A ±J spin glass on the three-leg ladder, repeating every 24 sites

The infinite three-leg ladder consists of the integer points (x, y) with y = 0, 2 (type A) or 1 (type B), with metric R² = x² + y². Spins σ = ±1 have H = −Σ J σσ′, with bonds on the pairs at R² = 1. The couplings have period (8,0). A cell's sites are a (0,0), b (1,0), c (2,0), d (3,0), e (4,0), f (5,0), g (6,0), h (7,0), i (0,1), j (1,1), k (2,1), l (3,1), m (4,1), n (5,1), o (6,1), p (7,1), q (0,2), r (1,2), s (2,2), t (3,2), u (4,2), v (5,2), w (6,2), x (7,2). Two letters name a bond, which may cross into the next cell. Unless listed, J = 1.

Sample 1: J = −1 on ah, bc, ck, ef, op, rs, uv, vw.
Sample 2: J = −1 on ah, ai, bc, cd, ef, em, ks, lm, mn, op, ow.
Sample 3: J = −1 on ai, bc, bj, cd, ck, dl, em, fn, go, hp, ip, mn, no, nv, qr, qx, rs, tu, wx.
Sample 4: J = −1 on ab, bc, ck, fn, go, ij, ip, kl, rs.

Bound each sample's ground-state energy per cell, E₀, over all configurations of the infinite lattice.

Per cell, E = −S + 2W, where S is the sum of the strengths |J|, and W is that sum over the broken (positive) terms. A loop with a negative product of J is frustrated: it must break a bond. If such loops are weighted so that those through each term add to at most its strength, their total weight is at most W. Those tried here repeat no letter, and loops must close in the infinite lattice.

Sample 1 has S = 40. Its shortest candidates have 4 terms (ahpi, cdlk, efnm, ghpo, jksr, mnvu, nowv, opxw), and the best weights give W ≥ 5.
The certificate puts weight 1 on cdlk, efnm, ghpo, jksr, nowv. So E₀ ≥ −40 + 2·5 = −30.
Setting σ = +1 only on c, f, g, h, n, o, v breaks cd, hp, mn, ow, rs, so W = 5 and E₀ = −30. A ground state can break terms with spare strength only at zero density, and here these are ab, ah, ai, bc, bj, de, fg, ij, ip, iq, lm, lt, mu, px, qr, qx, st, tu, uv, wx.

Sample 2 has S = 40. Its shortest candidates have 4 terms (abji, bckj, cdlk, efnm, ghpo, jksr, klts, lmut, mnvu, nowv), and the best weights give W ≥ 7.
The certificate puts weight 1 on abji, cdlk, efnm, ghpo, jksr, lmut, nowv. So E₀ ≥ −40 + 2·7 = −26.
Setting σ = +1 only on a, b, d, e, m breaks bj, dl, em, ks, mu, op, ow, so W = 7 and E₀ = −26. Strength is spare on ah, bc, de, fg, ip, iq, px, qr, qx, st, uv, wx.

Sample 3 has S = 40. Its shortest candidates have 4 terms (ahpi, bckj, cdlk, efnm, fgon, ijrq, jksr, lmut, opxw), and the best weights give W ≥ 6.
The certificate puts weight 1 on ahpi, cdlk, efnm, jksr, lmut, opxw. So E₀ ≥ −40 + 2·6 = −28.
Setting σ = −1 only on a, b, d, e, f, g, h, n, p, r, x breaks ck, fn, hp, jr, op, tu, so W = 6 and E₀ = −28. Strength is spare on ab, bc, bj, de, fg, gh, go, ij, iq, no, nv, qr, qx, st, uv, vw.

Sample 4 has S = 40. Its shortest candidates have 4 terms (ahpi, efnm, ghpo, ijrq, ipxq, jksr, klts), and the best weights give W ≥ 4.
The certificate puts weight 1 on efnm, ghpo, ipxq, klts. So E₀ ≥ −40 + 2·4 = −32.
Setting σ = +1 only on b, f, g, h, j, k, q, r, and reversing all spins with each step of (8,0), breaks ef, hp, iq, ks, so W = 4 and E₀ = −32. Strength is spare on ab, ah, ai, bc, bj, cd, ck, de, dl, fg, ij, jk, jr, lm, mu, no, nv, ow, qr, rs, tu, uv, vw, wx.

All this took 0.2 s, with the cell's loops already listed.